Order of two Bloch levels at N in a body-centred cubic lattice with space group I4̄3m

A particle in the infinite continuum has H = −∇² + V, with

V = C₁ − 3 C₂
C₁ = cos(x + y) + cos(x − y) + cyclic
C₂ = sin 2x sin 2y sin 2z

Lengths are in units of a/2π and energies of (2πħ/a)²/2m, for a cube of side a. Reciprocal vectors G = (h, j, l) have integer entries with h + j + l even, and |G|² = h² + j² + l².

At Bloch vector k = (1/2, 1/2, 0), sector A is odd under (x, y, z) → (−y, −x, z) and (−x, −y, z). Sector B is even under (−y, −x, z) and (y, x, z). Bound their lowest levels, E_A and E_B, and Δ = E_B − E_A. “+ cyclic” adds the two images, under x → y → z → x, of all the terms before it in its sum.

Bounds are rounded outwards (lower ones down, upper ones up), and each term in a sum's upper bound is rounded up. Percentages and bounds on Δ come from the printed numbers.

Term by term V ≥ −(1×6 + 3×1) = −9, and subdividing the cell proves V ≥ v = −4.15.

Sector A has symmetrized waves of kinetic energy 0.5, 2.5, 3.5, …, of which seven are needed.

function | kinetic energy t | mean square
f₁ = sin(x/2 + y/2) | 0.5 | 1/2
f₂ = sin(3x/2 − y/2) − sin(x/2 − 3y/2) | 2.5 | 1
f₃ = sin(3x/2 + y/2) cos z + sin(x/2 + 3y/2) cos z | 3.5 | 1/2
f₄ = sin(3x/2 + 3y/2) | 4.5 | 1/2
f₅ = sin(3x/2 + 3y/2) sin 2z | 8.5 | 1/4
f₆ = sin(5x/2 − 3y/2) sin 2z − sin(3x/2 − 5y/2) sin 2z | 12.5 | 1/2
f₇ = sin(5x/2 + 5y/2) sin 2z | 16.5 | 1/4

C₁f₁ = −(1/2) f₁ + (1/2) f₂ + f₃ + (1/2) f₄
C₂f₁ = (1/4) f₅ + (1/4) f₆ − (1/4) f₇
Vf₁ = −0.5 f₁ + 0.5 f₂ + f₃ + 0.5 f₄ − 0.75 f₅ − 0.75 f₆ + 0.75 f₇

So f₁ has energy θ = 0.5 − 0.5 = 0, and squared couplings (after normalization) w₂ = 0.5²×2 = 0.5, w₃ = 1² = 1, w₄ = 0.5² = 0.25, w₅ = 0.75²/2 = 0.28125, w₆ = 0.75² = 0.5625 and w₇ = 0.75²/2 = 0.28125. Orthogonal to f₁, H ≥ t + v ≥ 2.5 − 4.15 = −1.65. By the Schur complement, any E below −1.65 with Σ w/(t + v − E) ≤ θ − E is a lower bound. At E = −2.09 the sum is 0.5/0.44 + 1/1.44 + 0.25/2.44 + 0.28125/6.44 + 0.5625/10.44 + 0.28125/14.44 ≤ 1.137 + 0.695 + 0.103 + 0.044 + 0.054 + 0.020 = 2.053, and θ − E = 2.09, so E_A ≥ −2.09. Temple's inequality gives nothing from f₁, since −1.65, the bound on the sector's second level, doesn't exceed θ. V averages 0.5 in f₃, so f₁ + u f₃ has energy (2 u + 4 u²)/(1 + u²), and u = −0.24 gives E_A ≤ −0.23.

Sector B starts at t = 0.5, 1.5, 1.5, …, of which eight are needed.

function | t | mean square
g₁ = cos(x/2 + y/2) | 0.5 | 1/2
g₂ = cos(x/2 − y/2) cos z | 1.5 | 1/4
g₃ = cos(3x/2 − y/2) + cos(x/2 − 3y/2) | 2.5 | 1
g₄ = cos(3x/2 + y/2) cos z + cos(x/2 + 3y/2) cos z | 3.5 | 1/2
g₅ = cos(3x/2 + 3y/2) | 4.5 | 1/2
g₆ = cos(3x/2 + 3y/2) sin 2z | 8.5 | 1/4
g₇ = cos(5x/2 − 3y/2) sin 2z + cos(3x/2 − 5y/2) sin 2z | 12.5 | 1/2
g₈ = cos(5x/2 + 5y/2) sin 2z | 16.5 | 1/4

C₁g₁ = (1/2) g₁ + 2 g₂ + (1/2) g₃ + g₄ + (1/2) g₅
C₂g₁ = −(1/4) g₆ + (1/4) g₇ − (1/4) g₈
Vg₁ = 0.5 g₁ + 2 g₂ + 0.5 g₃ + g₄ + 0.5 g₅ + 0.75 g₆ − 0.75 g₇ + 0.75 g₈

Here θ = 0.5 + 0.5 = 1, and w₂ = 2²/2 = 2, w₃ = 0.5²×2 = 0.5, w₄ = 1² = 1, w₅ = 0.5² = 0.25, w₆ = 0.75²/2 = 0.28125, w₇ = 0.75² = 0.5625 and w₈ = 0.75²/2 = 0.28125. E must stay below 1.5 − 4.15 = −2.65. At E = −3.25 the sum is 2/0.6 + 0.5/1.6 + 1/2.6 + 0.25/3.6 + 0.28125/7.6 + 0.5625/11.6 + 0.28125/15.6 ≤ 3.334 + 0.313 + 0.385 + 0.070 + 0.038 + 0.049 + 0.019 = 4.208, and θ − E = 4.25, so E_B ≥ −3.25. Temple fails, as −2.65 ≤ θ. V averages 0.5 in g₂, so g₁ + u g₂ has energy (1 + 2 u + u²)/(1 + 0.5 u²), and u = −1 gives E_B ≤ 0.00.

So far −3.02 ≤ Δ ≤ 2.09, which leaves the order open. Now let P project on a sector's n functions of least kinetic energy, listed above or not. Ritz's upper bound ignores the rest. Schur's lower bound keeps the couplings to them, but lowers V to −4.15 among them. Aronszajn's lowers W = V + 4.15 ≥ 0 to WP(PWP)⁻¹PW, and also bounds the second level, which Temple's inequality needs.

sector | n | Ritz (upper) | Schur | Aronszajn | Temple | (upper − best lower)/splitting | time
A | 1 | 0.00 | −2.09 | −1.84 | no bound | 821% | 4 ms
A | 4 | −0.36 | −0.67 | −0.64 | −2.66 | 125% | 5 ms
A | 10 | −0.39 | −0.57 | −0.55 | −1.08 | 71% | 5 ms
A | 25 | −0.483 | −0.512 | −0.511 | −0.673 | 12% | 9 ms
A | 59 | −0.5044 | −0.5058 | −0.5057 | −0.5191 | 0.58% | 20 ms
A | 131 | −0.505504 | −0.505550 | −0.505549 | −0.506402 | 0.020% | 66 ms
A | 221 | −0.50554520 | −0.50554580 | −0.50554580 | −0.50556282 | 0.00027% | 0.2 s
B | 1 | 1.00 | −3.25 | −2.76 | no bound | 1677% | 5 ms
B | 3 | 0.01 | −2.08 | −1.73 | no bound | 776% | 5 ms
B | 9 | −0.14 | −0.43 | −0.39 | −1.68 | 112% | 6 ms
B | 23 | −0.218 | −0.303 | −0.299 | −0.782 | 36% | 9 ms
B | 55 | −0.2770 | −0.2823 | −0.2821 | −0.3380 | 2.3% | 17 ms
B | 124 | −0.28123 | −0.28136 | −0.28136 | −0.28378 | 0.058% | 49 ms
B | 253 | −0.2813398 | −0.2813417 | −0.2813417 | −0.2814025 | 0.00085% | 0.2 s

Hence 0.22420350 ≤ Δ ≤ 0.22420600, and A is lower. Among all the levels at this k (uncertified), E_A is band 1 and E_B is band 2.

First-order perturbation theory gives Δ = 1. Second order gives 0 − 0.5/2 − 1/3 − 0.25/4 − 0.28125/8 − 0.5625/12 − 0.28125/16 ≈ −0.745 for A, which is provably too low, by about 107% of |Δ|. For B it gives 1 − 2/1 − 0.5/2 − 1/3 − 0.25/4 − 0.28125/8 − 0.5625/12 − 0.28125/16 ≈ −1.745, which is provably too low, by about 653% of |Δ|.

Against E_B ≈ −0.281, at n = 9 the Ritz value, −0.144, is 0.137 too high and the Schur bound, −0.424, is 0.143 too low. The omitted part of the state has mean kinetic energy 9.2 and mean potential −0.6 (uncertified), where the bound assumes −4.15. Giving every omitted function the least of their kinetic energies, 5.5, makes the Schur bound −0.807, which multiplies its error by 3.7. Using the floor −9 instead makes the Schur bound −3.762, which multiplies its error by 24.